Ground-state bootstrap of a soft mode with three components

On the whole of ℝ³, with ħ = 1, H = ½(p_x² + p_y² + p_z²) + V and
  V = −0.25(x² + y² + z²) + 0.25(x² + y² + z²)² + 0.25x.
Bound the ground energy E₀ on both sides.

Bounds, including derived ones, are rounded outwards (lower ones down, upper ones up). Widths and growth factors come from the printed numbers, and keep two significant digits.

Expanded, V = 0.25x⁴ + 0.5x²y² + 0.5x²z² + 0.25y⁴ + 0.5y²z² + 0.25z⁴ − 0.25x² − 0.25y² − 0.25z² + 0.25x. The ground state is invariant under z → −z, y → −y and (y, z) → (z, y). The partial derivatives of V are
  V_x = x³ + xy² + xz² − 0.5x + 0.25
  V_y = x²y + y³ + yz² − 0.5y
  V_z = x²z + y²z + z³ − 0.5z
Stationarity, ⟨[H, O]⟩ = 0, gives
  O = xp_x: ⟨p_x²⟩ = ⟨x⁴⟩ + ⟨x²y²⟩ + ⟨x²z²⟩ − 0.5⟨x²⟩ + 0.25⟨x⟩
  O = yp_y: ⟨p_y²⟩ = ⟨x²y²⟩ + ⟨y⁴⟩ + ⟨y²z²⟩ − 0.5⟨y²⟩
  O = p_x: ⟨x³⟩ + ⟨xy²⟩ + ⟨xz²⟩ − 0.5⟨x⟩ + 0.25 = 0
So E₀ = ⟨ε⟩, with ε = 0.75x⁴ + 1.5x²y² + 1.5x²z² + 0.75y⁴ + 1.5y²z² + 0.75z⁴ − 0.5x² − 0.5y² − 0.5z² + 0.375x.

Every state has ⟨O†O⟩ ≥ 0, and the ground state also has ⟨O†[H, O]⟩ ≥ 0, as O cannot lower its energy. For O = ∂_x + W, with a polynomial W, these are ⟨P⟩ ≥ 0 and ⟨N⟩ ≥ 0, where
  P = xV_x + W² − W_x, N = ½V_xx − 2WV_x + 0.5|∇W|², and likewise in the other variables.

From below:
  O = ∂_x + 0.3 + x − 0.1x² − 0.1y² − 0.1z²: P₁ = 1.01x⁴ + 1.02x²y² + 1.02x²z² + 0.01y⁴ + 0.02y²z² + 0.01z⁴ − 0.2x³ − 0.2xy² − 0.2xz² + 0.44x² − 0.06y² − 0.06z² + 1.05x − 0.91
  O = ∂_y + y: P₂ = x²y² + y⁴ + y²z² + 0.5y² − 1
  O = ∂_z + z: P₃ = x²z² + y²z² + z⁴ + 0.5z² − 1
  ε − 0.5P₁ − 0.5P₂ − 0.5P₃ = 0.245x⁴ + 0.49x²y² + 0.49x²z² + 0.245y⁴ + 0.49y²z² + 0.245z⁴ + 0.1x³ + 0.1xy² + 0.1xz² − 0.72x² − 0.72y² − 0.72z² − 0.15x + 1.455
This equals 0.9 + 0.012x²y² + 0.012x²z² + vᵀGv, where the positive pivots of G's Gaussian elimination show that it is a sum of squares:
  v = (y² + z², x², x, 1), G = [0.245, 0.239, 0.05, −0.36; 0.239, 0.245, 0.05, −0.366; 0.05, 0.05, 0.012, −0.075; −0.36, −0.366, −0.075, 0.555], pivots ≈ 0.25, 0.012, 0.0017, 0.0075
Hence E₀ ≥ 0.9.

From above:
  O = ∂_x + 1.6x: N₄ = −3.2x⁴ − 3.2x²y² − 3.2x²z² + 3.1x² + 0.5y² + 0.5z² − 0.8x + 1.03
  O = ∂_y + 1.6y: N₅ = −3.2x²y² − 3.2y⁴ − 3.2y²z² + 0.5x² + 3.1y² + 0.5z² + 1.03
  O = ∂_z + 1.6z: N₆ = −3.2x²z² − 3.2y²z² − 3.2z⁴ + 0.5x² + 0.5y² + 3.1z² + 1.03
  −ε − 0.3N₄ − 0.3N₅ − 0.3N₆ + 0.1V_x = 0.21x⁴ + 0.42x²y² + 0.42x²z² + 0.21y⁴ + 0.42y²z² + 0.21z⁴ + 0.1x³ + 0.1xy² + 0.1xz² − 0.73x² − 0.73y² − 0.73z² − 0.185x − 0.902
This equals −1.58 + 0.014x²y² + 0.014x²z² + vᵀGv:
  v = (y² + z², x², x, 1), G = [0.21, 0.203, 0.05, −0.365; 0.203, 0.21, 0.05, −0.373; 0.05, 0.05, 0.016, −0.0925; −0.365, −0.373, −0.0925, 0.678], pivots ≈ 0.21, 0.014, 0.0039, 0.011
Hence E₀ ≤ 1.58.

Give weight 1 to x, y and z and weight 2 to each momentum. Both conditions, for all O up to a total weight, and stationarity, for products of two such O, form a semidefinite program in the moments. Its least and greatest ⟨H⟩ bound E₀, and its duals are checked exactly. The width between the bounds is relative to the zero-point energy, E₀ − min V ≈ 1.45.

constraints | free moments | lower | upper | width | seconds
⟨V⟩ with position moments only | 9 | −0.2637 | none | — | 0.02
weight 2, without ⟨O†[H, O]⟩ ≥ 0 | 8 | 0.92 | none | — | 0.02
weight 2 (13 operators) | 10 | 0.92 | 1.55 | 0.43 | 0.04
weight 3 (32 operators) | 26 | 1.1828 | 1.225 | 0.029 | 0.09
weight 4 (71 operators) | 49 | 1.1860946 | 1.18627 | 1.2×10⁻⁴ | 0.4
weight 5 (140 operators) | 94 | 1.18609646 | 1.18609648 | 1.4×10⁻⁸ | 4

Trial states give E₀ ≤ 1.198 (Hartree product) and E₀ ≤ 1.18609648 (24 oscillator states a variable). The bootstrap's upper bound passes the first at weight 4.

With constraints left out at weight 4, each bound's distance from the opposite end of the best interval, [1.18609646, 1.18609648], grows by the factor in brackets:

restriction | lower | upper
momenta appear in no product | 1.174 (×6400) | 1.54 (×2000)
no product of two momenta | 1.18598 (×62) | 1.18681 (×4.1)
no O above weight 2 mixes three variables | 1.1860867 (×5.2) | 1.18628 (×1.1)
⟨O†[H, O]⟩ ≥ 0 only to weight 3, stationarity kept | 1.1832 (×1500) | 1.225 (×220)
no O of weight 4 acts on y or z | 1.1839 (×1200) | 1.216 (×170)

The same constraints bound other means. The further columns are uncertified.

mean of | certified at weight 4 | a loose optimum at weight 2, without ⟨O†[H, O]⟩ ≥ 0 | Hartree product state
x | [−0.17735, −0.17708] | −0.13 | −0.17
x² | [0.44643, 0.44668] | 0.51 | 0.44
y² | [0.41945, 0.41970] | 0.50 | 0.41
x²y² | [0.17149, 0.17167] | 0.11 | 0.18
y²z² | [0.16211, 0.16228] | 0.16 | 0.17
x⁴ | [0.54320, 0.54361] | 0.57 | 0.52
p_x² | [0.61894, 0.61905] | 0.51 | 0.62

The covariance of x² and y² is in [−0.01599, −0.01558], so they are anticorrelated. O = y + 0.02xy − 0.04x²y − 0.04y³ − 0.04yz² has zero mean, ⟨O[H, O]⟩ ≤ 0.4195 and ⟨O²⟩ ≥ 0.3548, so E₁ − E₀ ≤ 1.183 (diagonalization gives 1.181). The harmonic approximation min V + ½Σω, with min V ≈ −0.264 and ω ≈ 0.53, 0.53, 1.36, gives 0.946, which is provably too low.